Contact forces on a line: energy bounds for AAB, AAC and AABC with masses 6 : 3 : 1

Particles on a continuous line, at zero total momentum, have H = Σpᵢ²/2mᵢ − Σgᵢⱼ δ(xᵢ − xⱼ), with ħ = 1, masses m_A = 6, m_B = 3 and m_C = 1, and couplings g_AA = 2, g_AB = 1, g_AC = 3 and g_BC = 0. Like particles are bosons. Bound the bottom E of the spectrum of AAB, AAC and AABC, and test its stability.

Bounds given as decimals are rounded outwards (lower ones down, upper ones up), and decimal values of ε down. Percentages come from the printed numbers.

Pairs. If the kinetic energy is shared out as Σaᵢⱼpᵢⱼ², with pᵢⱼ conjugate to xᵢ − xⱼ, each attractive pair contributes at least −g²/4a. With μ the reduced mass, the naive a = 1/[2μ(N − 1)], for N particles, drops the pairs' overall motion, and Hall and Post's a = (mᵢ + mⱼ)/(2μΣm) does not. Their optimized version also mixes spectators' momenta into each pᵢⱼ (particles are numbered alphabetically). Percentages are gaps to the best upper bound, relative to its size.
For AAB, the attractive pairs AA and AB get a = (1/12, 1/8) and E ≥ −12 + 2 × (−2) = −16 (67%), or a = (2/15, 3/20) and E ≥ −15/2 + 2 × (−5/3) = −65/6 (13%). With p₁₂ = (p₁ − p₂)/2 and p₁₃ = (p₁ − p₃)/2 + (3/10)p₂, the shares can be a = (0.15637, 0.12860), rounded down, and E ≥ −10.284 (7.1%).
For AAC, the attractive pairs AA and AC get a = (1/12, 7/24) and E ≥ −12 + 2 × (−54/7) = −192/7 (48%), or a = (2/13, 49/156) and E ≥ −13/2 + 2 × (−351/49) = −2041/98 (12%). With p₁₂ = (p₁ − p₂)/2 and p₁₃ = (p₁ − p₃)/2 + (3/10)p₂, the shares can be a = (0.1399, 0.3343), rounded down, and E ≥ −20.61 (11%).
For AABC, the attractive pairs AA, AB and AC get a = (1/18, 1/12, 7/36) and E ≥ −18 + 2 × (−3) + 2 × (−81/7) = −330/7 (111%), or a = (1/8, 9/64, 49/192) and E ≥ −8 + 2 × (−16/9) + 2 × (−432/49) ≥ −29.19 (31%). With p₁₂ = (p₁ − p₂)/2, p₁₃ = (p₁ − p₃)/2 + (15/44)p₂ + (3/8)p₄ and p₁₄ = (p₁ − p₄)/2 + (23/74)p₂ + (13/37)p₃, the shares can be a = (0.1369, 0.1212, 0.3297), rounded down, and E ≥ −25.08 (12%).

Orderings. Cut space into the orderings of the particles, and split each contact's g into shares y and y′ for the two orderings that meet there. In one ordering, give the particles numbers u that step up by y from left to right. Completing the squares |∂ᵢΨ + 2mᵢuᵢΨ|², with Σmu shifted to 0, absorbs those shares and leaves the energy ε = −2[Σmu² − (Σmu)²/Σm], so E ≥ min ε. One choice is y = g/2. Another is Barta's, 2mᵢuᵢ = −∂ᵢ ln ψ for ψ = exp(−Σκᵢⱼ|xᵢ − xⱼ|) with κ = μg, and then ε is ψ's local energy. Mirror images are counted together.
For AAB, κ = 6 (AA) and 2 (AB).
ordering | ε for y = g/2 | 2mu from ψ | its ε
AAB | −54/5 | −8, 4, 4 | −28/3
ABA | −6 | −8, 0, 8 | −32/3
Halving is limited by AAB, where u = (0, 1, 3/2) and E ≥ −2[51/4 − (21/2)²/15] = −54/5 (12%). Barta's choice is limited by ABA, and gives E ≥ −32/3 (11%).
For AAC, κ = 6 (AA) and 18/7 (AC).
ordering | ε for y = g/2 | 2mu from ψ | its ε
AAC | −174/13 | −60/7, 24/7, 36/7 | −996/49
ACA | −54 | −60/7, 0, 60/7 | −600/49
Halving is limited by ACA, where u = (0, 3/2, 3) and E ≥ −2[225/4 − (39/2)²/13] = −54 (191%). Barta's choice is limited by AAC, and gives E ≥ −996/49 (9.6%).
For AABC, κ = 6 (AA), 2 (AB), 18/7 (AC) and 0 (BC).
ordering | ε for y = g/2 | 2mu from ψ | its ε
AABC | −12 | −74/7, 10/7, 4, 36/7 | −25.38
AACB | −30 | −74/7, 10/7, 36/7, 4 | −25.38
ABAC | −27/2 | −74/7, 0, 38/7, 36/7 | −25.00
ABCA | −51/2 | −74/7, 0, 0, 74/7 | −18.63
ACAB | −147/2 | −74/7, 0, 46/7, 4 | −15.58
BAAC | −159/8 | −4, −46/7, 38/7, 36/7 | −21.95
Halving is limited by ACAB, where u = (0, 3/2, 3, 7/2) and E ≥ −2[93 − 30²/16] = −147/2 (229%). Barta's choice is limited by AABC, and gives E ≥ −25.38 (14%).

Best shares. Maximizing min ε, with y + y′ ≥ g at each contact, is a convex problem, whose solution is rounded here. The last column compares its multipliers with the orderings' probabilities in the best one-term trial state, each rounded so that they add up to 1. For AAB:
ordering | y | ε | probability
AAB | 1, 0.367 | −9.609 | 0.785 / 0.796
ABA | 0.633, 0.633 | −9.617 | 0.215 / 0.204
So E ≥ −9.617, and with six decimals in y, E ≥ −9.6100 (0.051%, 0.06 s).
For AAC:
ordering | y | ε | probability
AAC | 1, 2.12 | −18.68 | 0.814 / 0.784
ACA | 0.88, 0.88 | −18.59 | 0.186 / 0.216
So E ≥ −18.68, and with six decimals in y, E ≥ −18.66 (0.59%, 0.01 s).
For AABC:
ordering | y | ε | probability
AABC | 1, 0.511, 1.669 | −22.42 | 0.165 / 0.158
AACB | 1, 2.18, −1.669 | −22.42 | 0.195 / 0.183
ABAC | 0.806, 0.489, 1.938 | −22.42 | 0.138 / 0.127
ABCA | 0.868, 0, 1.062 | −22.41 | 0.055 / 0.058
ACAB | 0.896, 0.82, 0.132 | −22.43 | 0.130 / 0.148
BAAC | 0.194, 1, 2.104 | −22.42 | 0.317 / 0.326
So E ≥ −22.43, and with six decimals in y, E ≥ −22.417 (0.43%, 0.04 s).

Upper bounds. The state exp(−Σ c × gap between neighbours) is continuous if each rate c depends only on the two groups that the gap separates, and an ordering then has weight Π1/c, as does its mirror image.
For AAB, ψ has c = 8 (A|AB) and 4 (B|AA), and the weighted mean of its ε gives E ≤ −48/5. Rates (8, 4.1) give −9.6033, and a sum of six such terms gives −9.6051 (0.3 s).
For AAC, ψ has c = 60/7 (A|AC) and 36/7 (C|AA), and the weighted mean of its ε gives E ≤ −240/13. Rates (8.9, 4.9) give −18.52, and a sum of six such terms gives −18.55 (0.2 s).
For AABC, ψ has c = 74/7 (A|ABC), 4 (B|AAC), 36/7 (C|AAB), 64/7 (AA|BC) and 74/7 (AB|AC), and the weighted mean of its unrounded ε gives E ≤ −22.23. Rates (11, 4.3, 5, 8.9, 11) give −22.285, and a sum of six such terms gives −22.322 (1.7 s).

Result. The same method bounds the fragments, whose energies are the break-up thresholds. For AAB, −9.6100 ≤ E ≤ −9.6051. The thresholds obey E(AA) ≥ −6 and E(AB) ≥ −1, so AAB is stable by at least 3.6. For AAC, −18.66 ≤ E ≤ −18.55. The thresholds obey E(AA) ≥ −6 and E(AC) ≥ −27/7, so AAC is stable by at least 12. For AABC, −22.417 ≤ E ≤ −22.322. The thresholds obey E(AAC) ≥ −18.660, E(AAB) ≥ −9.610, E(BC) + E(AA) ≥ −6.000 and E(ABC) ≥ −4.897, and the rest are no lower than the last, so AABC is stable by at least 3.6.